Replacing the long-range repulsion in [6]radialene by a short-range lower bound

The molecule is C₁₂H₁₂, with the SMILES C=C1C(=C)C(=C)C(=C)C(=C)C1=C. Its 12 carbons, numbered in that order, have one π orbital each, and the 12 bonds are 1–2–3–4, 5–6, 7–8, 9–10, 11–12, 2–11, 3–5, 5–7, 7–9 and 9–11. The Hamiltonian is H = −Σ tᵢⱼhᵢⱼ + U Σ nᵢ↑nᵢ↓ + Σ Vᵢⱼ(nᵢ − 1)(nⱼ − 1), where hᵢⱼ = Σσ (c†ᵢσ cⱼσ + h.c.) hops along a bond. The hopping tᵢⱼ is 2.2 eV on 2–3, 2–11, 3–5, 5–7, 7–9 and 9–11, and 2.6 eV on the other bonds, with U = 11.26 eV. The geometry is idealized as flat, with bonds of 1.4 Å, regular rings and radial bonds from the rings. The last sum has each pair of atoms once. At r Å apart, Vᵢⱼ is Ohno's form U/√(1 + (Ur/14.4)²) rounded to 0.01 eV, which at the shortest distances gives 7.59 eV at 1.40 Å, 5.25 eV at 2.425 Å and 4.68 eV at 2.80 Å.

E₀ is the lowest energy of this finite Pariser–Parr–Pople model with 12 π electrons. How much of the repulsion can a short-range model keep, while staying below it as an operator?

Bounds are rounded outwards (lower ones down, upper ones up), and the uniform repulsion W is rounded down. Errors come from the printed numbers.

Up to one-body terms the repulsion is ½Σᵢⱼ Vᵢⱼnᵢnⱼ, with Vᵢᵢ = U. Its rows for inequivalent atoms are:
atom 1: 11.26, 7.59, 5.25, 4.68, 3.67, 2.87, 3.28, 2.51, 3.67, 2.87, 5.25, 4.68
atom 2: 7.59, 11.26, 7.59, 5.25, 5.25, 3.67, 4.68, 3.28, 5.25, 3.67, 7.59, 5.25

Put xᵢ = nᵢ − 1, so that Σxᵢ = 0; all eigenvalues below are on such neutral vectors. If V − W is positive semidefinite on them, dropping ½x·(V − W)x can only lower the energy. This is Onsager's argument, and it leaves the repulsion W and a one-body potential. The simpler model's ground state, tried in the full H, also gives an upper bound. A uniform on-site W can be as large as V's least eigenvalue, 1.532 eV, whose charge pattern is (0.12, −0.39, 0.39, −0.12, −0.39, 0.12, 0.39, −0.12, −0.39, 0.12, 0.39, −0.12). With W = 1.53 eV, the dropped term's mean in H's numerical ground state is spread over V's eigenvectors as follows.

eigenvalue v | ⟨x²⟩ along it | ½(v − 1.53)⟨x²⟩
1.532 | 0.6828 | 0.001
2.163 (2 modes together) | 1.3411 | 0.424
3.793 (2 modes together) | 1.1921 | 1.349
5.498 | 0.2311 | 0.459
6.535 | 0.4851 | 1.214
7.157 (2 modes together) | 0.3016 | 0.849
15.687 (2 modes together) | 0.0815 | 0.577

A small semidefinite program then chooses, for each of three ranges, a W that is positive semidefinite on neutral vectors and makes that mean nearly least, and V − W ⪰ 0 is checked exactly after rounding. The table has one entry of each symmetry class where some W isn't 0.

atom or pair | V | W on-site | W up to one bond | W up to two bonds
1 | 11.26 | 3.89 | 5.12 | 5.12
2 | 11.26 | 0.83 | 3.69 | 3.92
1–2 | 7.59 | 0 | 1.18 | 1.21
2–3 | 7.59 | 0 | 1.14 | 1.19
1–3 | 5.25 | 0 | 0 | 0.03
2–5 | 5.25 | 0 | 0 | 0.18

Each interacting model's energy is certified by Barta's inequality in Lieb's cone of spin-reflection-positive states, in about 6.6 s. The best determinant found gives −24.260 eV, which is 1.906 eV above the last row's upper bound. Errors are measured from that bound, as shares of this correlation energy.

W | largest eigenvalue of V − W | dropped term's mean in H's state | Σ⟨nᵢ↑nᵢ↓⟩ in the simpler model | E₀ ≥ | E₀ ≤ | lower bound's error
none (Hartree) | 15.69 | 8.173 | 3.00 | −36.209 | −24.069 | 527%
uniform on-site | 14.16 | 4.873 | 2.65 | −31.883 | −25.145 | 300%
on-site | 13.31 | 3.328 | 2.42 | −29.991 | −25.572 | 201%
up to one bond | 9.52 | 1.250 | 2.25 | −27.529 | −26.037 | 72%
up to two bonds | 9.42 | 1.054 | 2.24 | −27.316 | −26.056 | 60%
all of V | 0.00 | 0.000 | 2.16 | −26.167 | −26.166 | –

Cutting V off in the fluctuations x, while keeping the one-body potential, isn't safe. Taking U alone or U and the bonds' Vᵢⱼ as W leaves least eigenvalues of −9.73 and −10.23 eV in V − W, and gives energies of about −15.171 and −32.969 eV, the first of which is above E₀.